Weighted clusters for the spin-1/2 Heisenberg model on the octahedral lattice

Spins 1/2 sit on the infinite octahedral lattice (corner-sharing octahedra, as the anions of a cubic perovskite). Its 3D cell has three sites (A1 to A3), and A2(−1,0,0) is A2 shifted by (−1,0,0) cells. Each cell's twelve bonds are equivalent, with J = 1: A1–A2, A1–A2(−1,0,0), A1–A2(0,0,1), A1–A2(−1,0,1), A1–A3, A1–A3(−1,0,0), A1–A3(0,1,0), A1–A3(−1,1,0), A2–A3, A2–A3(0,1,0), A2–A3(0,0,−1), A2–A3(0,1,−1).
H = Σ J Sᵢ·Sⱼ counts each bond once, with ħ = 1. Bound the ground-state energy per site, e.

Bounds are rounded outwards (lower ones down, upper ones up), and a tiny safety margin can shift even round values. Unless stated otherwise, gaps and percentages come from the printed numbers.

Let c be the mean of ⟨S·S⟩ over the bonds. Then e = 4c. Adding angular momenta shows 3c ≥ −3/4 on a triangle (A1, A2, A3). Multiplying by 4/3 gives e ≥ −1.0000.

Any state bounds e from above. These repeat a unit along the given cell vectors, perhaps with commuting or disjoint gates on top, so that interval arithmetic can evaluate them on the infinite lattice.
optimized unit | repeated by | e ≤
three unentangled spins | (1,0,0) (0,1,0) (0,0,1) | −0.5 + 10⁻⁶
three spins with 12 commuting gates exp(−iθSᶻSᶻ), one a bond, in local axes | (1,0,0) (0,1,0) (0,0,1) | −0.6284
one 12-site cluster | (1,0,1) (1,0,−1) (0,2,0) | −0.5861
one 12-site cluster joined by three 4-site gates | (1,0,1) (1,0,−1) (0,2,0) | −0.6249

For Anderson's cluster bound, spread one cell's total coupling, 12 for c, over the matching terms in a cluster, to make an operator W. Averaged over its symmetry copies, ⟨W⟩ = 3e in the ground state, so e ≥ λ/3 for its lowest eigenvalue λ. The weights can be tuned, and other terms added with weights that cancel over equivalent places, since neither changes that average. These are six of 48 clusters tried with tuned weights, each the best trade-off of bound and simplicity in its size range, except V, picked as a weaker contrast:
I, a triangle: A1, A2, A3
II, A1 with seven of its eight neighbours: A1, A2(−1,0,0), A3(−1,0,0), A3(−1,1,0), A2(−1,0,1), A2, A3, A3(0,1,0)
III, A1 with its eight neighbours: A1, A2, A3, A2(−1,0,0), A2(0,0,1), A3(−1,0,0), A3(0,1,0), A2(−1,0,1), A3(−1,1,0)
IV, a bond with eleven of its twelve neighbours: A1, A2, A1(1,0,0), A3, A3(0,1,0), A2(0,0,1), A1(0,0,−1), A1(1,0,−1), A3(0,0,−1), A3(0,1,−1), A2(−1,0,0), A3(−1,0,0), A3(−1,1,0)
V, A1 with its eight neighbours and four further sites: A1, A2, A3, A2(−1,0,0), A2(0,0,1), A3(−1,0,0), A3(0,1,0), A2(−1,0,1), A3(−1,1,0), A1(0,1,0), A1(0,−1,0), A1(0,0,1), A1(0,0,−1)
VI, a bond with its twelve neighbours and two further sites: A1, A2, A3, A3(0,1,0), A1(1,0,0), A2(0,0,1), A1(0,0,−1), A2(−1,0,0), A1(1,0,−1), A2(−1,0,1), A3(−1,0,−1), A3(−1,1,−1), A3(−1,0,0), A3(0,0,−1), A3(−1,1,0), A3(0,1,−1)

The table has certified lower bounds on e, with the number of free weights in brackets. The gap is from a row's best bound to the best trial state's energy, relative to that energy's magnitude, 0.6284.
cluster | sites | bonds | equal weights | tuned weights | added pair terms | added four-site terms | gap | seconds
I | 3 | 3 | −1.0001 | none free | none free | not run | 59% | <0.1
II | 8 | 13 | −1.1539 | −0.8278 (7) | −0.8277 (13) | −0.8113 (88) | 29% | 0.4
III | 9 | 16 | −1.0001 | −0.8001 (1) | none free | none free | 27% | 0.3
IV | 13 | 26 | −0.9737 | −0.7904 (16) | −0.7827 (42) | not run | 25% | 6
V | 13 | 24 | −1.1177 | −0.8001 (2) | −0.7977 (4) | −0.7837 (14) | 25% | 3
VI | 16 | 33 | −0.9466 | −0.7716 (11) | −0.7607 (33) | not run | 21% | 35
On VI, tuned weights close 55% of the gap from −0.9466 and added pair terms 3.4%.

Number the sites of VI from 1 to 16. Each row's terms share its weight evenly.
for | terms | equal weight | mean in a ground state of that W | tuned weight
c | 1–2 | 4/11 | −0.216 | 1.07
c | 1–3, 1–4, 2–3, 2–4 | 16/11 | −0.244 | 2.69
c | 1–6, 2–5 | 8/11 | −0.239 | 0.97
c | 1–8, 2–7 | 8/11 | −0.024 | 1.34
c | 1–10, 2–9 | 8/11 | 0.015 | 0.91
c | 1–13, 1–15, 2–14, 2–16 | 16/11 | −0.074 | 2.11
c | 3–5, 3–6, 4–5, 4–6 | 16/11 | −0.240 | 0.51
c | 5–6 | 4/11 | −0.268 | −0.03
c | 7–8 | 4/11 | 0.120 | 0.37
c | 7–11, 7–12, 8–11, 8–12 | 16/11 | −0.348 | 0.71
c | 7–14, 7–16, 8–13, 8–15 | 16/11 | −0.347 | 0.9
c | 9–14, 9–16, 10–13, 10–15 | 16/11 | −0.485 | 0.45
Equal weights let c be −0.485 on 9–14 but 0.120 on the equivalent 7–8. Tuning gives these two terms the weights 0.11 and 0.37, and both means become −0.193 in a mixture of the tuned W's lowest states. For total Sᶻ = 0, 1, 2, 3, 4, W's lowest levels are −2.3150, −2.3145, −2.3131, −2.2939, −2.2640, and no other sector goes below the least of them. With these rounded weights, interval Cholesky factorization proves W ≥ −2.3150, so e ≥ −0.7717. The table's −0.7716 comes from a separate certificate, with the weights tuned to seven decimals.

That optimum still tells apart operators that the lattice makes equivalent. Added terms equalize the sets (a), (b) and (c) in turn, each the best of up to four tried, using eleven of the 22 further free weights.
set | added terms | mean just before its turn | weight
(a) | S·S on 5–8, 6–7 | −0.121 | 0.006
(a) | S·S on 5–10, 6–9 | −0.164 | −0.156
(a) | S·S on 5–13, 5–15, 6–14, 6–16 | −0.220 | −0.231
(a) | S·S on 7–10, 8–9 | −0.042 | 0.246
(a) | S·S on 9–11, 9–12, 10–11, 10–12 | −0.172 | 0.135
(b) | S·S on 1–5, 2–6 | 0.218 | −0.71
(b) | S·S on 3–4 | 0.250 | 0.198
(b) | S·S on 7–9, 8–10 | 0.233 | 0.201
(b) | S·S on 11–12 | 0.250 | 0.062
(b) | S·S on 13–15, 14–16 | 0.250 | 0.249
(c) | S·S on 1–7, 2–8 | 0.071 | 0.02
(c) | S·S on 3–13, 3–14, 4–15, 4–16 | 0.042 | −0.073
(c) | S·S on 5–9, 6–10 | 0.095 | 0.08
(c) | S·S on 11–13, 11–14, 12–15, 12–16 | 0.026 | −0.027
The twelve earlier weights are now 1.091, 2.598, 0.832, 1.415, 1.049, 2.26, 0.263, −0.107, 0.325, 0.732, 1.028, 0.514. With this rounding, W ≥ −2.2891, so e ≥ −0.7631, a gain of 0.0086. With unrounded weights, the three steps bring 44%, 47% and 9% of the gain. The table's −0.7607 comes from a separate certificate, with all 33 free weights tuned to seven decimals.

The best lower bound is the table's entry for VI with added pair terms, whose certificate isn't printed. So −0.7607 ≤ e ≤ −0.6284, which is 0.1284 to 0.2607 below the unentangled state's −0.5. Diagonalizing 18 sites with periods (1,1,−1) (1,0,2) (1,−1,−1) gives an uncertified −0.7163.